Local-energy lower bounds in the M = 0⁻ sector of charges −2, −1, +4 with masses 2, 1, 12 in a plane

Particles 1, 2 and 3 have charges −2, −1, +4 and masses 2, 1, 12, and move in a continuous plane, with 1/r potentials. With ħ = 1,
H = p₁²/4 + p₂²/2 + p₃²/24 − 8/r₁ − 4/r₂ + 2/r₁₂,
where r₁ and r₂ are measured from particle 3 and p₃ = −p₁ − p₂.
The M = 0⁻ sector has angular momentum 0 and odd parity under reflection. It has no s orbitals, so its continuum starts at E∞ = −24.38095238…, the 2p energy of the pair (1, 3), whose reduced mass is 12/7. Bound the bottom E₁ of its spectrum from below without knowing any higher level, with gaps relative to the binding energy B = E∞ − E₁.

Bounds and the final range are rounded outwards (lower ends down, upper ends up). Gaps come from the printed numbers.

Barta's inequality. Every function of the sector is A times a function of r₁, r₂, r₁₂, with A = x₁y₂ − y₁x₂. Take φ = N exp(−S) with N = A, which needn't be normalizable. Writing ψ = φf gives ⟨H⟩ = ∫ |φ|² Σᵢ|∇ᵢf|²/(2mᵢ) + ⟨Hφ/φ⟩, so E₁ is at least the infimum of the local energy Hφ/φ = V + Σᵢ(ΔᵢS − |∇ᵢS|² + 2∇ᵢS·∇ᵢN/N)/(2mᵢ), as the kinetic energy annihilates N. The poles of the potential V cancel if S's slope in each distance is exactly that pair's reduced mass times its attraction, divided by ½ (in a plane) plus the order of N's zero where that pair meets, here (12/7) × 8/1.5, (12/13) × 4/1.5 and −(2/3) × 2/1.5. That gives S₀ ≈ (64/7)r₁ + 2.46154r₂ − (8/9)r₁₂ and, with θᵢ the angle at particle i,
Hφ/φ ≈ −28.26 + 4.06 cos θ₁ + 2.19 cos θ₂ − 1.88 cos θ₃.
This is least on a straight line, since a stationary triangle would need all three cosines' coefficients to share a strict sign. With particle 1, 2 or 3 in the middle it is −32.01, −28.27 or −20.13, so E₁ ≥ −32.01. Dropping the repulsion and p₃² gives −32, which is better. From above, 140 Hylleraas terms give E₁ ≤ −25.24566, which sets the scale B ≈ 0.8647.

Cubic corrections. Take S = S₀ + P/(ℓ² + r₁² + r₂²) with ℓ = 0.3, where the cubic P leaves those slopes unchanged wherever two particles meet. Hφ/φ is concave in P, so the best P solves a convex problem. Its terms were dropped one at a time, always the one least missed on a sample of triangles. The table admits them in the reverse order, and gives the best bound so far:
term added | E₁ ≥ | gap/B
r₂(r₁² − r₁₂²) | −32.01 | 7.8
r₂² | −30.39 | 5.9
r₁³ | −29.04 | 4.4
[r₁r₂(r₁ + r₂ − r₁₂) + r₁₂(r₁² + r₂²)/2] | −27.2 | 2.3
r₂³ | −27.09 | 2.1
r₁₂³ | −26.67 | 1.6
r₁² | −26.196 | 1.1
r₁(r₂² − r₁₂²) | −25.736 | 0.57
r₁₂² | −25.73 | 0.56
r₁₂(r₁² − r₂²) | −25.729 | 0.56
With all the terms, ℓ = 0.1 gives −25.905, ℓ = 0.7 gives −25.952, ℓ = 2 gives −26.87 and ℓ = 4 gives −28.13.

Certificates. Clearing denominators turns Hφ/φ − E into a polynomial of degree 11, and its Bernstein coefficients are checked to be nonnegative on boxes of size and shape that cover all triangles, however large. With P's coefficients rounded, which can cost a little,
P = 0.13r₂² − 0.73r₁³ − 0.74r₂(r₁² − r₁₂²) proves E₁ ≥ −29.18;
P = 0.13r₂² − 1.3r₁³ − 0.53r₂(r₁² − r₁₂²) + 0.33[r₁r₂(r₁ + r₂ − r₁₂) + r₁₂(r₁² + r₂²)/2] proves E₁ ≥ −27.22;
P = 0.541r₁² + 0.371r₂² − 1.34r₁³ − 0.843r₂³ − 0.301r₁₂³ − 0.409r₁(r₂² − r₁₂²) − 0.864r₂(r₁² − r₁₂²) + 0.568[r₁r₂(r₁ + r₂ − r₁₂) + r₁₂(r₁² + r₂²)/2] proves E₁ ≥ −25.741. On a few triangles, the local energy of S₀ compares as follows with that for the last P, whose three parts use the unrounded slopes:
r₁, r₂, r₁₂ | Hφ/φ for S₀ | S's three slopes | V | terms linear in S | quadratic term | Hφ/φ
0.1, 0.2, 0.2 | −25.79 | 9.43, 2.77, −0.516 | −90.00 | 98.42 | −28.98 | −20.56
0.1, 0.2, 0.3 | −20.13 | 9.48, 3.01, −0.533 | −93.33 | 102.96 | −24.84 | −15.21
0.1, 0.5, 0.4 | −32.01 | 9.18, 1.85, −0.0909 | −83.0000 | 85.4945 | −28.1058 | −25.6113
0.1, 0.5, 0.6 | −20.13 | 9.19, 2.00, −0.0665 | −84.667 | 85.598 | −24.835 | −23.904
0.2, 0.1, 0.1 | −28.26 | 9.24, 2.64, −0.693 | −60.00 | 66.75 | −29.71 | −22.96
0.4, 0.5, 0.1 | −32.01 | 8.61, 2.05, −0.663 | −8.00 | 10.74 | −27.18 | −24.44
0.5, 0.2, 0.4 | −26.40 | 8.03, 2.62, −0.408 | −31.00 | 32.15 | −22.58 | −21.43
0.6, 0.8, 1 | −24.07 | 8.18, 2.01, 0.0116 | −16.33 | 14.90 | −21.74 | −23.17

What holds the cubic bound down at ℓ = 0.3. The dual optimum (uncertified) is a distribution over the triangles where Hφ/φ is least. Each row merges nearby triangles and shows the heaviest:
weight | r₁, r₂, r₁₂
45% | 0.199, 0.577, 0.650
42% | infinitely large, as 0.03 : 0.98 : 1.00
5% | 0.192, 0.265, 0.073 (flat)
4% | infinitely large, as 1.00 : 1.00 : ≈ 0 (flat)
3% | ≈ 0, 0.636, 0.636 (flat)
1% | all others

Higher degrees. Take S = S₀ + P/(ℓ² + r₁² + r₂²)ⁿ, with P of degree 2n + 1 and ℓ from a coarse scan:
n | coefficients | ℓ | E₁ ≥ | gap/B | seconds
1 | 10 | 0.3 | −25.729 | 0.56 | 2
2 | 40 | 0.3 | −25.2879 | 0.049 | 20
3 | 98 | 0.3 | −25.25163 | 0.0069 | 90
So −25.25163 ≤ E₁ ≤ −25.24566. The binding energy lies between 0.86470 and 0.87068.